Order of two Bloch levels at k = (0, 1, 0) in a body-centred orthorhombic lattice with space group Ibam

A particle in the infinite continuum has H = −∇² + V, with

V = 0.5 C₁ + 0.3 C₂ − 0.5 C₃
C₁ = cos x cos y
C₂ = cos 2y
C₃ = sin 2x sin y cos z

The coordinates are the phases bᵢ·r of the conventional cell's reciprocal basis, so ∇² = ∂x² + 0.75∂y² + 1.25∂z², with energies in units of ħ²b₁²/2m. Reciprocal vectors G = (h, j, l) have integer entries with h + j + l even, and |G|² = h² + 0.75j² + 1.25l².

At Bloch vector k = (0, 1, 0), sector A is even under (x, y, z) → (−x, y, z + π) and (x, y, −z), and odd under (x, −y, z + π). Sector B is even under (−x, y, z + π), (x, −y, z + π) and (−x, y, −z + π). Bound their lowest levels, E_A and E_B, and Δ = E_B − E_A.

Bounds are rounded outwards (lower ones down, upper ones up). Percentages, and bounds on Δ for this V, come from the printed numbers.

Term by term V ≥ −(0.5×1 + 0.3×1 + 0.5×1) = −1.3, and subdividing the cell proves V ≥ v = −0.839.

Sector A has symmetrized waves of kinetic energy 0.75, 3, 4, …, of which twelve are needed.

function | kinetic energy t | mean square
f₁ = sin y | 0.75 | 1/2
f₂ = sin x cos y cos z | 3 | 1/8
f₃ = cos x sin 2y | 4 | 1/4
f₄ = cos 2x sin y | 4.75 | 1/4
f₅ = sin 2x cos z | 5.25 | 1/4
f₆ = sin 3y | 6.75 | 1/2
f₇ = sin 2x cos 2y cos z | 8.25 | 1/8
f₈ = sin x cos 3y cos z | 9 | 1/8
f₉ = cos 2x sin 3y | 10.75 | 1/4
f₁₀ = sin 3x cos y cos z | 11 | 1/8
f₁₁ = cos x sin 4y | 13 | 1/4
f₁₂ = sin 3x cos 3y cos z | 17 | 1/8

C₁f₁ = (1/2) f₃
C₂f₁ = −(1/2) f₁ + (1/2) f₆
C₃f₁ = (1/2) f₅ − (1/2) f₇
Vf₁ = −0.15 f₁ + 0.25 f₃ − 0.25 f₅ + 0.15 f₆ + 0.25 f₇
C₁f₃ = (1/4) f₁ + (1/4) f₄ + (1/4) f₆ + (1/4) f₉
C₂f₃ = (1/2) f₁₁
C₃f₃ = (1/4) f₂ − (1/4) f₈ + (1/4) f₁₀ − (1/4) f₁₂
Vf₃ = 0.125 f₁ − 0.125 f₂ + 0.125 f₄ + 0.125 f₆ + 0.125 f₈ + 0.125 f₉ − 0.125 f₁₀ + 0.15 f₁₁ + 0.125 f₁₂

So f₁ has energy θ = 0.75 − 0.15 = 0.6, and squared couplings (after normalization) w₃ = 0.25²/2 = 0.03125, w₅ = 0.25²/2 = 0.03125, w₆ = 0.15² = 0.0225 and w₇ = 0.25²/4 = 0.015625. Orthogonal to f₁ and f₃, H ≥ t + v ≥ 3 − 0.839 = 2.161. So E = 0.5766 is a lower bound if the Schur complement of H − E on f₁ and f₃ is nonnegative. Each other function lowers that by at most the product of its couplings over t + v − E, which leaves 1/2 × [[a, b], [b, c]], with
a = 0.0234 − 0.03125/3.8344 − 0.0225/5.3344 − 0.015625/6.8344 ≥ 0.00874
c = 1.7117 − (1/256)/1.5844 − 0.0078125/3.3344 − 0.015625/5.3344 − (1/256)/7.5844 − 0.0078125/9.3344 − (1/256)/9.5844 − 0.01125/11.5844 − (1/256)/15.5844 ≥ 1.70098
|b| = |0.125 − 0.01875/5.3344| ≤ 0.12149
As a > 0 and ac ≥ b², E_A ≥ 0.5766. From above, f₁ + u f₃ has energy (0.6 + 0.25 u + 2 u²)/(1 + 0.5 u²), and u = −0.073 gives E_A ≤ 0.5909.

Sector B starts at t = 0.75, 1, 3, …, of which eight are needed.

function | t | mean square
g₁ = cos y | 0.75 | 1/2
g₂ = cos x | 1 | 1/2
g₃ = sin x sin y cos z | 3 | 1/8
g₄ = cos x cos 2y | 4 | 1/4
g₅ = cos 2x cos y | 4.75 | 1/4
g₆ = cos 3y | 6.75 | 1/2
g₇ = sin 2x sin 2y cos z | 8.25 | 1/8
g₈ = sin 3x sin y cos z | 11 | 1/8

C₁g₁ = (1/2) g₂ + (1/2) g₄
C₂g₁ = (1/2) g₁ + (1/2) g₆
C₃g₁ = (1/2) g₇
Vg₁ = 0.15 g₁ + 0.25 g₂ + 0.25 g₄ + 0.15 g₆ − 0.25 g₇
C₁g₂ = (1/2) g₁ + (1/2) g₅
C₂g₂ = g₄
C₃g₂ = (1/2) g₃ + (1/2) g₈
Vg₂ = 0.25 g₁ − 0.25 g₃ + 0.3 g₄ + 0.25 g₅ − 0.25 g₈

Here θ = 0.75 + 0.15 = 0.9, and w₂ = 0.25² = 0.0625, w₄ = 0.25²/2 = 0.03125, w₆ = 0.15² = 0.0225 and w₇ = 0.25²/4 = 0.015625. Keeping g₁ and g₂, with E = 0.682 below 3 − 0.839:
a = 0.218 − 0.03125/2.479 − 0.0225/5.229 − 0.015625/6.729 ≥ 0.1987
c = 0.318 − 0.015625/1.479 − 0.045/2.479 − 0.03125/3.229 − 0.015625/9.479 ≥ 0.2779
|b| = |0.25 − 0.0375/2.479| ≤ 0.2349
As a > 0 and ac ≥ b², E_B ≥ 0.682. From above, g₁ + u g₂ has energy (0.9 + 0.5 u + u²)/(1 + u²), and u = −0.82 gives E_B ≤ 0.696.

So far 0.0911 ≤ Δ ≤ 0.1194, which already puts A lower. Now let P project on a sector's n functions of least kinetic energy, listed above or not. Ritz's upper bound ignores the rest. Schur's lower bound keeps the couplings to them, but lowers V to −0.839 among them. Aronszajn's lowers W = V + 0.839 ≥ 0 to WP(PWP)⁻¹PW, and also bounds the second level, which Temple's inequality needs.

sector | n | Ritz (upper) | Schur | Aronszajn | Temple | (upper − best lower)/splitting | time
A | 1 | 0.600 | 0.573 | 0.574 | 0.535 | 24% | 4 ms
A | 3 | 0.591 | 0.576 | 0.576 | 0.564 | 14% | 5 ms
A | 7 | 0.5809 | 0.5781 | 0.5782 | 0.5735 | 2.5% | 4 ms
A | 17 | 0.5784671 | 0.5784575 | 0.5784576 | 0.5784064 | 0.0089% | 6 ms
A | 38 | 0.57845807 | 0.57845800 | 0.57845800 | 0.57845748 | 6.6×10⁻⁵% | 6 ms
B | 1 | 0.90 | 0.08 | 0.14 | −1.29 | 715% | 7 ms
B | 3 | 0.6922 | 0.6834 | 0.6835 | 0.5993 | 8.2% | 4 ms
B | 7 | 0.6891 | 0.6843 | 0.6844 | 0.6263 | 4.4% | 4 ms
B | 16 | 0.6848174 | 0.6848081 | 0.6848082 | 0.6845677 | 0.0087% | 5 ms
B | 36 | 0.68480892 | 0.68480871 | 0.68480871 | 0.68479868 | 0.00020% | 10 ms

Hence 0.10635064 ≤ Δ ≤ 0.10635092, and A is lower. Among all the levels at this k (uncertified), E_A is band 1 and E_B is band 2.

First-order perturbation theory gives Δ = 0.3. Second order gives 0.6 − 0.03125/3.25 − 0.03125/4.5 − 0.0225/6 − 0.015625/7.5 ≈ 0.57761 for A, which is provably too low, by about 0.80% of |Δ|. For B it gives 0.9 − 0.0625/0.25 − 0.03125/3.25 − 0.0225/6 − 0.015625/7.5 ≈ 0.63455, which is provably too low, by about 47% of |Δ|.

By Hellmann–Feynman, ⟨C⟩ is a level's slope in that term's amplitude. The means in the converged states are uncertified, and the last column is proved.

term | mean in f₁ | in state A | in g₁ | in state B | Δ without the term
C₁ | 0 | −0.04 | 0 | −0.50 | [0.306, 0.307]
C₂ | −1/2 | −0.52 | 1/2 | 0.28 | [−0.149, −0.148]
C₃ | 0 | 0.04 | 0 | 0.02 | [0.102, 0.103]

Removing C₂ reverses the order.